Weighted Anderson clusters for a spin-½ Heisenberg strip with four sites, two triangles and two pentagons per cell

Each cell n ∈ ℤ has spins aₙ, bₙ, cₙ and dₙ of length ½ (ħ = 1), and

H = Σₙ [aₙ·bₙ + aₙ·cₙ + aₙ·dₙ + bₙ·cₙ + bₙ·aₙ₊₁ + cₙ·aₙ₊₁ + dₙ·bₙ₊₁].

Bound the ground-state energy per cell, e, by sharing each coupling among its copies in a finite cluster, equally and then optimally.

Gaps come from the printed, rounded bounds.

If the translates of K add up to H, then e is at least K's lowest level. All bounds are verified and rounded outwards. On the consecutive sites a₁, b₁, c₁, d₁, a₂, b₂ (written a₁…b₂), equal shares give

K = (1/2) (a₁·b₁ + a₂·b₂) + a₁·c₁ + a₁·d₁ + b₁·c₁ + b₁·a₂ + c₁·a₂ + d₁·b₂.

The sectors of K begin at −2.4125 for total spin 0 (5 multiplets), −1.793 for 1 (9), −0.399 for 2 (5) and 1.75 for 3 (1). So e ≥ −2.413.

On a₁…c₂, equal shares give

K = (1/2) (a₁·b₁ + a₂·b₂ + a₁·c₁ + a₂·c₂ + b₁·c₁ + b₂·c₂) + a₁·d₁ + b₁·a₂ + c₁·a₂ + d₁·b₂.

The sectors of K begin at −2.3901 for total spin ½ (14 multiplets), −1.852 for 3/2 (14), −0.271 for 5/2 (6) and 1.75 for 7/2 (1). So e ≥ −2.391.

The lowest multiplet has ⟨a₁·b₁⟩ = −0.37 and ⟨a₂·b₂⟩ = 0.09; ⟨a₁·c₁⟩ = −0.37 and ⟨a₂·c₂⟩ = −0.20; ⟨b₁·c₁⟩ = 0.25 and ⟨b₂·c₂⟩ = −0.41. To first order, moving part of a positive coupling to a copy with a higher mean raises the level. Optimizing and rounding gives

K = 0.3 a₁·b₁ + 0.7 a₂·b₂ + 0.3 a₁·c₁ + 0.7 a₂·c₂ + a₁·d₁ + 0.7 b₁·c₁ + 0.3 b₂·c₂ + b₁·a₂ + c₁·a₂ + d₁·b₂.

The sectors of K begin at −2.1541 for total spin ½, −1.947 for 3/2, −0.450 for 5/2 and 1.75 for 7/2. So e ≥ −2.155. This cluster's −2.137 in the table below uses the shares before rounding.

Matrix-product states of bond dimension χ give e ≤ −1.414 (χ = 2), −1.727 (χ = 4), −1.832 (χ = 8), −1.854 (χ = 16) and −1.859 (χ = 32 to 48). For 12 of the 30 clusters tried, picked by their results, the table has the lower bound with equal shares, that level's total spin, and the bound with optimized shares. A gap is the distance to −1.859 as a fraction of |e| ≈ 1.859.

cluster | spins | states | equal shares | total spin | gap | optimized | gap | time
a₁…b₂ | 6 | 64 | −2.413 | 0 | 30% | −2.412 | 30% | 0.02 s
a₁…c₂ | 7 | 128 | −2.391 | ½ | 29% | −2.137 | 15% | 0.05 s
a₁…d₂ | 8 | 256 | −2.332 | 1 | 25% | −2.058 | 11% | 0.07 s
a₁…a₃ | 9 | 512 | −2.185 | ½ | 18% | −1.988 | 6.9% | 0.1 s
b₁…b₃ | 9 | 512 | −2.256 | ½ | 21% | −1.986 | 6.8% | 0.1 s
c₁…c₃ | 9 | 512 | −2.257 | ½ | 21% | −2.101 | 13% | 0.1 s
d₁…d₃ | 9 | 512 | −2.245 | ½ | 21% | −2.010 | 8.1% | 0.1 s
a₁…b₃ | 10 | 1024 | −2.097 | 0 | 13% | −1.963 | 5.6% | 0.2 s
d₁…b₄ | 11 | 2048 | −2.059 | ½ | 11% | −1.935 | 4.1% | 0.2 s
b₁…a₄ | 12 | 4096 | −2.219 | 0 | 19% | −1.924 | 3.5% | 0.7 s
b₁…b₄ | 13 | 8192 | −2.129 | ½ | 15% | −1.907 | 2.6% | 1 s
a₁…b₄ | 14 | 16384 | −1.987 | 0 | 6.9% | −1.899 | 2.2% | 2 s

So −1.899 ≤ e ≤ −1.859. The lower bound comes from the row a₁…b₄, by a separate certificate that is not printed. Optimized, b₁…b₃ already beats the −1.987 of 14 spins with equal shares.

On a₁…b₄, the rounded shares below, listed from left to right, prove e ≥ −1.901. This cluster's −1.899 in the table above uses the shares before rounding. At the optimum, some state of the lowest level gives all copies of a term one mean. The means are uncertified.

term | copies' means at equal shares | new shares | common mean at the optimum | trial state
aₙ·bₙ | −0.11, −0.07, −0.07, −0.07 | 0.04, 0.41, 0.48, 0.07 | −0.037 | −0.008
aₙ·cₙ | −0.63, −0.28, −0.21 | 0.06, 0.49, 0.45 | −0.449 | −0.479
aₙ·dₙ | −0.25, −0.14, −0.19 | 0.18, 0.51, 0.31 | −0.292 | −0.263
bₙ·cₙ | 0.03, −0.02, 0.01 | 0.13, 0.47, 0.4 | −0.107 | −0.113
bₙ·aₙ₊₁ | −0.55, −0.10, −0.04 | 0.27, 0.48, 0.25 | −0.215 | −0.177
cₙ·aₙ₊₁ | −0.15, −0.52, −0.67 | 0.31, 0.49, 0.2 | −0.224 | −0.222
dₙ·bₙ₊₁ | −0.63, −0.70, −0.68 | 0.39, 0.52, 0.09 | −0.575 | −0.598

Periodic rings have the uncertified energies per cell −1.8571 for 2 cells (above [−1.899, −1.859]), −1.8207 for 3 (above) and −1.8482 for 4 (above).

With coupling J on dₙ·bₙ₊₁, the cluster a₁…c₂ has these rounded best shares. The upper bounds use χ ≤ 16.

J | equal-share bound | shares of aₙ·bₙ | aₙ·cₙ | bₙ·cₙ | e ≥ | e ≤
0.25 | −2.132 | 0.6, 0.4 | 0.6, 0.4 | 0.9, 0.1 | −1.816 | −1.508
0.5 | −2.181 | 0.5, 0.5 | 0.5, 0.5 | 0.85, 0.15 | −1.901 | −1.597
1.5 | −2.694 | 0.25, 0.75 | 0.25, 0.75 | 0.75, 0.25 | −2.458 | −2.175
2 | −3.033 | 0.1, 0.9 | 0.1, 0.9 | 0.6, 0.4 | −2.772 | −2.517